Free energy of a mixed-spin Heisenberg cluster of five sites

Quantum spins a, b, c, d of size 3/2 and e of size 5/2 have H = ΣJ S·S′ = a·e + b·e + c·e + d·e − c·d. With ħ and Boltzmann's constant 1, bound F = −T ln Z at T = 3.

Bounds are rounded outwards (lower ones down, upper ones up), and the gaps between them come from the printed numbers.

There are 4⁴ × 6 = 1536 states. With X = S(S + 1) = 15/4 and 35/4, the means mₙ of Hⁿ over them are m₁ = 0, m₂ = ΣJ²XX′/3 = (4×(15/4)×(35/4) + (15/4)²)/3 = 775/16 and, with one triangle, cde, m₃ = (2/3)ΣΠ(JX) − ΣJ³XX′/6 = (2/3)(−7875/64) − (1875/16)/6 = −1625/16. Exact integer traces give the next ones as 1574285/256, −4682375/128, 4822934355/4096.

Adding angular momenta, e·(a + b + c + d) ≥ −35/2 and −c·d ≥ −9/4, so H ≥ −79/4. Likewise e·(a + b + c + d) ≤ 15 and −c·d ≤ 15/4, so H ≤ 75/4.

Z/1536 is the mean over the spectrum of φ(x) = exp(−(1/3)x), whose derivatives alternate in sign. A Gauss, Radau or Lobatto rule replaces the spectrum by a few weighted nodes with the same first K moments. It fixes none, one or both of those two ends as nodes, and the others are the roots of an orthogonal polynomial. By Hermite's remainder it overestimates Z if it has a node at −79/4, and otherwise underestimates it.
K = 2: Radau gives (775/7016) φ(−79/4) + 0.8895 φ(775/316) ≈ 79.86 + 0.39, so F ≥ −35.167.
   Radau gives (225/256) φ(−31/12) + (31/256) φ(75/4) ≈ 2.0793 + 0.0002, so F ≤ −24.207.
K = 3: Lobatto gives 0.06721 φ(−79/4) + 0.8696 φ(17/103) + 0.06314 φ(75/4) ≈ 48.59 + 0.82 + 0.0001, so F ≥ −33.712.
   Gauss, from the roots of 496x² + 1040x − 24025, gives 0.425522 φ(−8.08661) + 0.5745 φ(5.990) ≈ 6.3035 + 0.0780, so F ≤ −27.571.
K = 4: Radau, from the roots of x² − 2.7796x − 36.478, gives 0.029278 φ(−79/4) + 0.54755 φ(−4.808) + 0.42317 φ(7.587) ≈ 21.17 + 2.72 + 0.03, so F ≥ −31.535.
   Radau, from the roots of 271760x² + 1672792x − 10314029, gives 0.3031 φ(−9.964) + 0.6725 φ(3.809) + 0.02444 φ(75/4) ≈ 8.395 + 0.189 + 5×10⁻⁵, so F ≤ −28.460.
K = 5: Lobatto, from the roots of x² + 0.7694x − 37.06, gives 0.021341 φ(−79/4) + 0.43745 φ(−6.485) + 0.52855 φ(5.715) + 0.012661 φ(75/4) ≈ 15.43 + 3.80 + 0.08 + 2×10⁻⁵, so F ≥ −30.893.
   Gauss, from the roots of x³ + 5.227x² − 116.0x − 151.6, gives 0.13866 φ(−13.164) + 0.5832 φ(−1.253) + 0.27815 φ(9.190) ≈ 11.159 + 0.886 + 0.013, so F ≤ −29.479.
K = 6: Radau, from the roots of x³ − 1.611x² − 96.99x + 97.82, gives 0.012943 φ(−79/4) + 0.2419 φ(−9.580) + 0.54630 φ(1.002) + 0.19882 φ(10.19) ≈ 9.36 + 5.89 + 0.39 + 0.01, so F ≥ −30.263.
   Radau, from the roots of x³ + 9.73305x² − 88.2625x − 322.638, gives 0.0985815 φ(−14.3227) + 0.5192 φ(−2.977) + 0.3763 φ(7.567) + 0.005879 φ(75/4) ≈ 11.674 + 1.401 + 0.030 + 1×10⁻⁵, so F ≤ −29.729.

Twenty traces took 1 s. Gaps are relative to −T ln 1536 − F, which is 8.03 at the last row's midpoint, and some odd K are skipped.
K | F ≥ | F ≤ | gap
6 | −30.263 | −29.729 | 6.7%
7 | −30.143 | −29.957 | 2.3%
8 | −30.058 | −30.000 | 0.72%
9 | −30.046 | −30.030 | 0.20%
10 | −30.0390 | −30.0349 | 0.051%
12 | −30.03783 | −30.03763 | 0.0025%
14 | −30.0377763 | −30.0377703 | 7.5×10⁻⁵%
For the lower bound at K = 6, the bond-by-bond floor −93/4 gives −30.607.

The susceptibility has χT = tr M²e^(−H/T)/Z, with M = ΣSᶻ. The same rules bound that trace, on the spectrum weighted by M², and it is divided by the opposite bound on Z. The mean of M² over all states is ΣX/3 = 95/12, that of M²H is (2/9)ΣJXX′ = 625/24, and higher powers of H give 28175/64, 824425/384, 54226825/1024, 1039208425/6144. With K = 12:
T | F ≥ | F ≤ | χT ≥ | χT ≤
12 | −90.153 | −90.152 | 6.016 | 6.017
6 | −48.293 | −48.292 | 4.836 | 4.837
3 | −30.038 | −30.037 | 4.243 | 4.244
3/2 | −23.49 | −23.46 | 4.60 | 4.77
3/4 | −21.39 | −21.17 | 3.88 | 6.71